Random isotopes in a harmonic bcc lattice: the zero-point energy

Atoms of mass 1 (A) and 2 (B) on an infinite bcc lattice with A atoms at the corners of cubes and B atoms at their centres move in three dimensions. A spring along the unit vector d costs ½K(d·(x_i − x_j))², with K = 4 to first neighbours (4 springs per atom) and K = 1 to second neighbours (3 springs per atom). Independently, with probability 1/2, each B atom has its mass multiplied by 1/4.
Bound the quantum ground-state energy per atom, e, with ħ = 1.

Bounds and ranges, including those in percent, are rounded outwards (lower ends down, upper ends up). Gaps and other percentages come from the printed bounds.

Let ξ = 1 or 4 be the factor on a B atom's inverse mass, so that ξ_k = ⟨ξᵏ⟩ = 5/2, 17/2, 65/2, 257/2. With D the force-constant matrix in mass-weighted coordinates, e = ½ tr √D per atom. This is 4.37339 to 4.37452 if every ξ = 1, and 6.18490 to 6.18650 if every ξ = 4. It is jointly concave in the ξ's and, as a trace norm, jointly convex in their square roots. By Jensen's inequality, the uniform crystal with ξ = 5/2 gives e ≤ 5.4214, and that with ξ = 9/4 = ⟨√ξ⟩² gives e ≥ 5.2728. With Φ the force constants, D has the spectrum of D′ = √Φ M⁻¹ √Φ, which is linear in the ξ's. Raising one ξ lowers D′^(−1/2), and with it the slope of e in any other, so e is also concave in the probability. Two pure domains thus give e ≥ 1/2 × 4.37339 + 1/2 × 6.18490 ≥ 5.2791.

At most μ₀ = 3 modes per atom can have ω > 0. The moments μ_k = tr Dᵏ per atom are sums over closed walks on the atoms. Staying has the matrix weight Σ K ddᵀ/m, and stepping along a spring −K ddᵀ/m. Using one B atom j times brings a factor ξ_j:
μ₁ = 19 + (19/2)ξ₁ = 171/4
μ₂ = 731/3 + 64ξ₁ + (361/6)ξ₂ + ¾ξ₁² = 44149/48
μ₃ = 28462/9 + 1248ξ₁ + 608ξ₂ + 16ξ₁² + (6859/18)ξ₃ + (57/4)ξ₁ξ₂ = 387801/16
μ₄ = 1120787/27 + (196864/9)ξ₁ + 11904ξ₂ + (34688/27)ξ₁² + (46208/9)ξ₃ + (3008/9)ξ₁ξ₂ + (130321/54)ξ₄ + (361/3)ξ₁ξ₃ + (2897/48)ξ₂² + (3/8)ξ₁²ξ₂ = 202650179/288

Now 2e sums ω over the modes, and μ_k sums ω²ᵏ. By Hölder's inequality, e ≤ ½√(μ₀μ₁) ≤ 5.6624 and e ≥ ½√(μ₁³/μ₂) ≥ 4.6082. Polynomials that are nonnegative for ω ≥ 0 and have no odd power beyond ω, summed over the modes, do better:
(ω − 3)²(ω − 5)²(ω² + 16ω + 79) = ω⁶ − 83ω⁴ + 3811ω² − 15360ω + 17775 ≥ 0, so 30720e ≤ 17775μ₀ + 3811μ₁ − 83μ₂ + μ₃, or e ≤ 5.3432.
ω(ω − 3)²(ω − 6)²(11ω³ + 198ω² + 1251ω + 2916) = 11ω⁸ − 1026ω⁶ + 33291ω⁴ − 539460ω² + 944784ω ≥ 0, so 1889568e ≥ 539460μ₁ − 33291μ₂ + 1026μ₃ − 11μ₄, or e ≥ 5.0643.

Such polynomials with n double roots need the moments up to μ_2n, and the best roots are Gauss nodes. The moments are exact, from an expansion in the fluctuations of ξ with the listed number of terms.
n | μ_2n/μ_(2n−1) | terms | e ≥ | e ≤ | gap/upper bound | seconds from n − 1 to n
2 | 29.0 | 6199 | 5.127 | 5.334 | 3.9% | 0.02
3 | 31.3 | 53941 | 5.219 | 5.294 | 1.4% | 0.2
4 | 32.1 | 407903 | 5.2592 | 5.2861 | 0.51% | 2
5 | 32.6 | 2966407 | 5.2699 | 5.2834 | 0.26% | 13
The moments haven't caught up with the lower bound from uniform crystals, and 5.2791 ≤ e ≤ 5.2834.

The random mixture lies at most 0.081% above two pure domains. At other probabilities, with n = 4 or the domains for the lower bound:
probability | μ₁ | μ₂ | e ≥ | e ≤ | excess over domains
0.1 | 31.35 | 478.55 | 4.5545 (domains) | 4.5608 | at most 0.14%
0.25 | 35.625 | 643.76 | 4.8262 (domains) | 4.8335 | at most 0.15%
0.75 | 49.875 | 1196.6 | 5.7320 (domains) | 5.7380 | at most 0.11%
0.9 | 54.15 | 1363.2 | 6.0037 (domains) | 6.0090 | at most 0.088%